Ground-state bootstrap of two planar rotors with gear-like coupling

The angles φⱼ have period 2π, and nⱼ = −i ∂/∂φⱼ has no cut-off. H = n₁² + n₂² + V, with
  V = −6 cos 3φ₁ − 3 cos(2φ₁ + φ₂) − 6 cos 3φ₂.
Bound the ground energy E₀ on both sides.

Bounds are rounded outwards (lower ones down, upper ones up). Gaps and growth factors come from the printed numbers.

The ground state is invariant under (φ₁, φ₂) → (−φ₁, −φ₂). For an angle θ, write i[H, θ] = 2κm with [θ, m] = i, and V′ = i[m, V]. The stationarity of m sin tθ is the recursion 2κt⟨m cos tθ m⟩ = ⟨V′ sin tθ⟩ − ½κt³⟨cos tθ⟩. For instance, at t = 1:
  θ = 3φ₁: κ = 9, m = (1/3)n₁, V′ = 6 sin 3φ₁ + 2 sin(2φ₁ + φ₂)
    ⟨m cos θ m⟩ = (6 + 2⟨cos(φ₁ − φ₂)⟩ − 9⟨cos 3φ₁⟩ − 6⟨cos 6φ₁⟩ − 2⟨cos(5φ₁ + φ₂)⟩)/36
  θ = 2φ₁ + φ₂: κ = 5, m = 0.4n₁ + 0.2n₂, V′ = 7.2 sin 3φ₁ + 3 sin(2φ₁ + φ₂) + 3.6 sin 3φ₂
    ⟨m cos θ m⟩ = 0.15 + 0.36⟨cos(φ₁ − φ₂)⟩ − 0.25⟨cos(2φ₁ + φ₂)⟩ + 0.18⟨cos(2φ₁ − 2φ₂)⟩ − 0.36⟨cos(5φ₁ + φ₂)⟩ − 0.15⟨cos(4φ₁ + 2φ₂)⟩ − 0.18⟨cos(2φ₁ + 4φ₂)⟩
  θ = 3φ₂: κ = 9, m = (1/3)n₂, V′ = sin(2φ₁ + φ₂) + 6 sin 3φ₂
    ⟨m cos θ m⟩ = (6 − 9⟨cos 3φ₂⟩ + ⟨cos(2φ₁ − 2φ₂)⟩ − ⟨cos(2φ₁ + 4φ₂)⟩ − 6⟨cos 6φ₂⟩)/36

For a real periodic F, H is the local energy ε = (H exp F)/exp F plus a positive form in the operators ∂ⱼ − ∂ⱼF. Take
  F = 0.45 cos 3φ₁ + 0.16 cos(2φ₁ + φ₂) + 0.45 cos 3φ₂
  ∂₁F = −1.35 sin 3φ₁ − 0.32 sin(2φ₁ + φ₂)
  ∂₂F = −0.16 sin(2φ₁ + φ₂) − 1.35 sin 3φ₂
  ε = −1.8865 − 0.432 cos(φ₁ − φ₂) − 1.95 cos 3φ₁ − 2.2 cos(2φ₁ + φ₂) − 1.95 cos 3φ₂ − 0.216 cos(2φ₁ − 2φ₂) + 0.91125 cos 6φ₁ + 0.432 cos(5φ₁ + φ₂) + 0.064 cos(4φ₁ + 2φ₂) + 0.216 cos(2φ₁ + 4φ₂) + 0.91125 cos 6φ₂
A sum of squares proves ε ≥ −7, so E₀ ≥ −7. With more harmonics,
  F = 0.38 cos(φ₁ − φ₂) + 0.43 cos 3φ₁ + 0.41 cos(2φ₁ + φ₂) + 0.47 cos 3φ₂ − 0.01 cos 6φ₁ − 0.03 cos(5φ₁ + φ₂) − 0.02 cos 6φ₂
  ε = −2.41145 − 0.3068 cos(φ₁ − φ₂) − 1.7615 cos 3φ₁ − 1.2467 cos(2φ₁ + φ₂) − 0.6916 cos(φ₁ + 2φ₂) − 1.6008 cos 3φ₂ − 0.4337 cos(2φ₁ − 2φ₂) + 0.5394 cos(4φ₁ − φ₂) + 0.5358 cos(φ₁ − 4φ₂) + 0.42645 cos 6φ₁ + 0.3006 cos(5φ₁ + φ₂) + 0.46585 cos(4φ₁ + 2φ₂) + 0.5781 cos(2φ₁ + 4φ₂) + 0.0456 cos(φ₁ + 5φ₂) + 0.27405 cos 6φ₂ + 0.0423 cos(5φ₁ − 2φ₂) + 0.0492 cos(2φ₁ − 5φ₂) − 0.0228 cos(7φ₁ − φ₂) − 0.0456 cos(φ₁ − 7φ₂) − 0.0774 cos 9φ₁ − 0.2427 cos(8φ₁ + φ₂) − 0.1353 cos(7φ₁ + 2φ₂) − 0.0423 cos(5φ₁ + 4φ₂) − 0.0492 cos(2φ₁ + 7φ₂) − 0.1692 cos 9φ₂ − 0.0036 cos(5φ₁ − 5φ₂) + 0.0018 cos 12φ₁ + 0.009 cos(11φ₁ + φ₂) + 0.0117 cos(10φ₁ + 2φ₂) + 0.0036 cos(5φ₁ + 7φ₂) + 0.0072 cos 12φ₂
Now ε ≥ −5.96, so E₀ ≥ −5.96.

At level L, an operator O combines products of up to L of V's exponentials, and of up to L − 1 with one nⱼ. Every state has ⟨O†O⟩ ≥ 0, and the ground state is stationary and has ⟨O†[H, O]⟩ ≥ 0 too. The least and greatest ⟨H⟩ that they allow bound E₀, by exactly checked semidefinite duals. The gap is from the lower bound to the best trial energy, relative to the energy gained from V, −E₀ ≈ 5.18.

L | operators | lower, from ⟨O†O⟩ alone | lower | upper | gap | seconds
1 | 9 | −6.85 | −6.32 | none | 0.22 | 0.04
2 | 39 | −5.260 | −5.218 | −0.44 | 0.0083 | 0.5
3 | 107 | −5.1789 | −5.175181 | −1.94 | 1.6×10⁻⁵ | 18

Trial states give E₀ ≤ −5.138 (a product state) and E₀ ≤ −5.175098 (all |nⱼ| ≤ 15). With constraints left out at level 2:

restriction | lower | distance from the best trial energy grows by
no exponential multiplies an nⱼ | −5.44 | ×6.2
no product of two exponentials | −5.46 | ×6.6
no new operator uses 3φ₁ | −5.41 | ×5.5
no new operator uses 2φ₁ + φ₂ | −5.40 | ×5.2
no new operator uses 3φ₂ | −5.51 | ×7.8

The constraints bound other means too. The last two columns are uncertified.

mean of | certified at level 2, with ⟨H⟩ ≤ the trial energy | an optimum of ⟨O†O⟩ ≥ 0 at level 1 | product state
cos(2φ₁ + φ₂) | [0.700, 0.762] | 0.75 | 0.74
cos 3φ₁ | [0.585, 0.616] | 0.63 | 0.61
cos 3φ₂ | [0.541, 0.588] | 0.60 | 0.57
n₁² | [2.03, 2.29] | 1.53 | 2.23
n₁n₂ | [0.077, 0.169] | 0.11 | 0 within 10⁻⁴
n₂² | [1.72, 2.04] | 1.26 | 1.94

Second-order perturbation theory gives −4.900, which is provably too high. The harmonic approximation min V + ½Σω, with min V ≈ −15 and ω ≈ 10.39, 11.75, gives −3.93, which is provably too high.